Ground-state bootstrap of a ring of quartic oscillators with one diagonal

On the whole of ℝ⁴, with ħ = 1, H = ½(p_x² + p_y² + p_z² + p_w²) + V and
  V = 0.5(x² + y² + z² + w²) + 0.25(x⁴ + y⁴ + z⁴ + w⁴) + 3(z − w)² + 0.25[(x − w)⁴ + (x − y)⁴ + (x − z)⁴ + (y − z)⁴].
Bound the ground energy E₀ on both sides.

Bounds, including derived ones, are rounded outwards (lower ones down, upper ones up). Widths, growth factors and percentages come from the printed numbers, and keep two significant digits.

Expanded, V = x⁴ − x³y − x³z − x³w + 1.5x²y² + 1.5x²z² + 1.5x²w² − xy³ − xz³ − xw³ + 0.75y⁴ − y³z + 1.5y²z² − yz³ + 0.75z⁴ + 0.5w⁴ + 0.5x² + 0.5y² + 3.5z² − 6zw + 3.5w². The ground state is invariant under (x, y, z, w) → (−x, −y, −z, −w). The partial derivatives of V are
  V_x = 4x³ − 3x²y − 3x²z − 3x²w + 3xy² + 3xz² + 3xw² − y³ − z³ − w³ + x
  V_y = −x³ + 3x²y − 3xy² + 3y³ − 3y²z + 3yz² − z³ + y
  V_z = −x³ + 3x²z − 3xz² − y³ + 3y²z − 3yz² + 3z³ + 7z − 6w
  V_w = −x³ + 3x²w − 3xw² + 2w³ − 6z + 7w
Stationarity, ⟨[H, O]⟩ = 0, gives
  O = xp_x: ⟨p_x²⟩ = 4⟨x⁴⟩ − 3⟨x³y⟩ − 3⟨x³z⟩ − 3⟨x³w⟩ + 3⟨x²y²⟩ + 3⟨x²z²⟩ + 3⟨x²w²⟩ − ⟨xy³⟩ − ⟨xz³⟩ − ⟨xw³⟩ + ⟨x²⟩
  O = yp_y: ⟨p_y²⟩ = −⟨x³y⟩ + 3⟨x²y²⟩ − 3⟨xy³⟩ + 3⟨y⁴⟩ − 3⟨y³z⟩ + 3⟨y²z²⟩ − ⟨yz³⟩ + ⟨y²⟩
  O = zp_z: ⟨p_z²⟩ = −⟨x³z⟩ + 3⟨x²z²⟩ − 3⟨xz³⟩ − ⟨y³z⟩ + 3⟨y²z²⟩ − 3⟨yz³⟩ + 3⟨z⁴⟩ + 7⟨z²⟩ − 6⟨zw⟩
  O = wp_w: ⟨p_w²⟩ = −⟨x³w⟩ + 3⟨x²w²⟩ − 3⟨xw³⟩ + 2⟨w⁴⟩ − 6⟨zw⟩ + 7⟨w²⟩
  O = xp_y − yp_x: −⟨x⁴⟩ − ⟨x³y⟩ + 3⟨x²yz⟩ + 3⟨x²yw⟩ − 3⟨xy²z⟩ − 3⟨xyw²⟩ − ⟨xz³⟩ + ⟨y⁴⟩ + ⟨yz³⟩ + ⟨yw³⟩ = 0
  O = xp_z − zp_x: −⟨x⁴⟩ − ⟨x³z⟩ + 3⟨x²yz⟩ + 3⟨x²zw⟩ − ⟨xy³⟩ − 3⟨xyz²⟩ − 3⟨xzw²⟩ + ⟨y³z⟩ + ⟨z⁴⟩ + ⟨zw³⟩ + 6⟨xz⟩ − 6⟨xw⟩ = 0
So E₀ = ⟨ε⟩, with ε = 3x⁴ − 3x³y − 3x³z − 3x³w + 4.5x²y² + 4.5x²z² + 4.5x²w² − 3xy³ − 3xz³ − 3xw³ + 2.25y⁴ − 3y³z + 4.5y²z² − 3yz³ + 2.25z⁴ + 1.5w⁴ + x² + y² + 7z² − 12zw + 7w².

Every state has ⟨O†O⟩ ≥ 0, and the ground state also has ⟨O†[H, O]⟩ ≥ 0, as O cannot lower its energy. For O = ∂_x + W, with a polynomial W, these are ⟨P⟩ ≥ 0 and ⟨N⟩ ≥ 0, where
  P = xV_x + W² − W_x, N = ½V_xx − 2WV_x + 0.5|∇W|², and likewise in the other variables.

From below:
  O = ∂_x + 1.8x − 0.21y − 0.2z − 0.17w: P₁ = 4x⁴ − 3x³y − 3x³z − 3x³w + 3x²y² + 3x²z² + 3x²w² − xy³ − xz³ − xw³ + 4.24x² − 0.756xy − 0.72xz − 0.612xw + 0.0441y² + 0.084yz + 0.0714yw + 0.04z² + 0.068zw + 0.0289w² − 1.8
  O = ∂_y − 0.21x + 1.7y − 0.19z − 0.06w: P₂ = −x³y + 3x²y² − 3xy³ + 3y⁴ − 3y³z + 3y²z² − yz³ + 0.0441x² − 0.714xy + 0.0798xz + 0.0252xw + 3.89y² − 0.646yz − 0.204yw + 0.0361z² + 0.0228zw + 0.0036w² − 1.7
  O = ∂_z − 0.2x − 0.19y + 2.7z − 1.1w: P₃ = −x³z + 3x²z² − 3xz³ − y³z + 3y²z² − 3yz³ + 3z⁴ + 0.04x² + 0.076xy − 1.08xz + 0.44xw + 0.0361y² − 1.026yz + 0.418yw + 14.29z² − 11.94zw + 1.21w² − 2.7
  O = ∂_w − 0.17x − 0.06y − 1.1z + 2.6w: P₄ = −x³w + 3x²w² − 3xw³ + 2w⁴ + 0.0289x² + 0.0204xy + 0.374xz − 0.884xw + 0.0036y² + 0.132yz − 0.312yw + 1.21z² − 11.72zw + 13.76w² − 2.6
  ε − 0.5P₁ − 0.5P₂ − 0.5P₃ − 0.5P₄ = x⁴ − x³y − x³z − x³w + 1.5x²y² + 1.5x²z² + 1.5x²w² − xy³ − xz³ − xw³ + 0.75y⁴ − y³z + 1.5y²z² − yz³ + 0.75z⁴ + 0.5w⁴ − 1.1765x² + 0.6868xy + 0.6731xz + 0.5154xw − 0.9869y² + 0.728yz + 0.0133yw − 0.78805z² − 0.2154zw − 0.50125w² + 4.4
This is 3.86 plus a sum of squares, whose exact Gram matrix has size 11.
Hence E₀ ≥ 3.86.

From above:
  O = ∂_x + 2.67x − 0.015y − 0.122z − 0.057w: N₅ = −21.36x⁴ + 16.14x³y + 16.996x³z + 16.476x³w − 16.11x²y² − 0.822x²yz − 0.432x²yw − 16.752x²z² − 1.074x²zw − 16.362x²w² + 5.43xy³ + 0.732xy²z + 0.342xy²w + 0.09xyz² + 0.09xyw² + 6.072xz³ + 0.342xz²w + 0.732xzw² + 5.682xw³ − 0.03y⁴ − 0.244y³z − 0.114y³w − 0.03yz³ − 0.03yw³ − 0.244z⁴ − 0.114z³w − 0.244zw³ − 0.114w⁴ + 0.66x² − 2.97xy − 2.756xz − 2.886xw + 1.5y² + 1.5z² + 1.5w² + 4.073629
  O = ∂_y − 0.015x + 2.4y − 0.087z + 0.046w: N₆ = −0.03x⁴ + 4.89x³y − 0.174x³z + 0.092x³w − 14.49x²y² + 0.522x²yz − 0.276x²yw + 14.49xy³ − 0.612xy²z + 0.276xy²w + 0.09xyz² − 0.03xz³ − 14.4y⁴ + 14.922y³z − 0.276y³w − 14.922y²z² + 0.276y²zw + 5.322yz³ − 0.276yz²w − 0.174z⁴ + 0.092z³w + 1.5x² − 2.97xy − 0.3y² − 2.826yz − 0.092yw + 1.5z² + 3.384955
  O = ∂_z − 0.122x − 0.087y + 3.38z − 0.171w: N₇ = −0.244x⁴ − 0.174x³y + 7.492x³z − 0.342x³w + 0.522x²yz − 21.012x²z² + 1.026x²zw − 0.244xy³ + 0.732xy²z − 1.254xyz² + 21.012xz³ − 1.026xz²w − 0.174y⁴ + 7.282y³z − 0.342y³w − 20.802y²z² + 1.026y²zw + 20.802yz³ − 1.026yz²w − 20.28z⁴ + 1.026z³w + 1.5x² − 1.292xz − 1.464xw + 1.5y² − 1.782yz − 1.044yw − 42.82z² + 42.954zw − 2.052w² + 9.238047
  O = ∂_w − 0.057x + 0.046y − 0.171z + 3.14w: N₈ = −0.114x⁴ + 0.092x³y − 0.342x³z + 6.622x³w − 0.276x²yw + 1.026x²zw − 19.182x²w² + 0.276xyw² − 1.026xzw² + 19.068xw³ − 0.184yw³ + 0.684zw³ − 12.56w⁴ + 1.5x² − 0.684xz − 2.202xw + 0.552yz − 0.644yw − 2.052z² + 40.074zw − 40.96w² + 8.447103
  −ε − 0.2N₅ − 0.21N₆ − 0.15N₇ − 0.17N₈ = 1.33428x⁴ − 1.24444x³y − 1.42832x³z − 1.38896x³w + 1.7649x²y² − 0.02352x²yz + 0.19128x²yw + 2.0022x²z² − 0.11352x²zw + 2.03334x²w² − 1.0923xy³ − 0.12768xy²z − 0.12636xy²w + 0.1512xyz² − 0.06492xyw² − 1.3599xz³ + 0.0855xz²w + 0.02802xzw² − 1.37796xw³ + 0.8061y⁴ − 1.17712y³z + 0.13206y³w + 1.75392y²z² − 0.21186y²zw − 1.23192yz³ + 0.21186yz²w + 0.03728yw³ + 0.87734z⁴ − 0.15042z³w − 0.06748zw³ + 0.658w⁴ − 1.927x² + 1.2177xy + 0.86128xz + 1.17114xw − 1.462y² + 0.76692yz + 0.2854yw − 0.84316z² − 1.25568zw − 0.029w² − 4.34728091
This is −5.45 plus a sum of squares, whose exact Gram matrix has size 11.
Hence E₀ ≤ 5.45.

Give weight 1 to x, y, z and w and weight 2 to each momentum. Both conditions, for all O up to a total weight, and stationarity, for products of two such O, form a semidefinite program in the moments. Its least and greatest ⟨H⟩ bound E₀, and its duals are checked exactly. The width between the bounds is relative to the zero-point energy, E₀ − min V ≈ 4.32.

constraints | free moments | lower | upper | width | seconds
⟨V⟩ with position moments only | 45 | 0 | none | — | 0.03
weight 2, without ⟨O†[H, O]⟩ ≥ 0 | 39 | 3.95 | none | — | 0.04
weight 2 (19 operators) | 39 | 3.95 | 4.86 | 0.21 | 0.06
weight 3 (55 operators) | 143 | 4.3144 | 4.344 | 0.0069 | 2

Trial states give E₀ ≤ 4.61 (Hartree product) and E₀ ≤ 4.3162 (15 oscillator states a variable). The bootstrap's upper bound passes the first at weight 3.

With constraints left out at weight 3, each bound's distance from the opposite end of the best interval, [4.3144, 4.3162], grows by the factor in brackets:

restriction | lower | upper
no O above weight 2 mixes three variables | 4.3143 (×1.1) | 4.344 (×1.0)
⟨O†O⟩ only to weight 2 | 3.95 (×200) | 4.86 (×18)
no O of weight 3 acts on x | 4.16 (×87) | 4.59 (×9.3)
no O of weight 3 acts on y | 4.19 (×70) | 4.54 (×7.6)
no O of weight 3 acts on z | 4.254 (×35) | 4.407 (×3.1)

The same constraints bound other means. The further columns are uncertified.

mean of | certified at weight 3 | a loose optimum at weight 2, without ⟨O†[H, O]⟩ ≥ 0 | Hartree product state
x² | [0.2438, 0.2493] | 0.29 | 0.22
y² | [0.2628, 0.2690] | 0.31 | 0.24
z² | [0.2112, 0.2137] | 0.23 | 0.16
w² | [0.2224, 0.2247] | 0.25 | 0.17
xy | [0.0438, 0.0491] | 0.042 | 0 within 10⁻⁴
zw | [0.0887, 0.0909] | 0.11 | 0 within 10⁻⁴
yw | [0.0267, 0.0298] | 0.026 | 0 within 10⁻⁴
x⁴ | [0.1746, 0.1830] | 0.17 | 0.14
p_x² | [1.095, 1.114] | 0.91 | 1.14

O = x + 0.96y + z + w − 0.02x³ has zero mean, ⟨O[H, O]⟩ ≤ 1.9465 and ⟨O²⟩ ≥ 1.4873, so E₁ − E₀ ≤ 1.309 (diagonalization gives 1.300). The variance of w is at least 0.222, so the dipole sum rule makes its polarizability at least 4 × 0.222² ≥ 0.197. A Gaussian with variances 0.22, 0.24, 0.16 and 0.17 gives E₀ ≤ 4.613, above the best upper bound by 6.9% of the zero-point energy.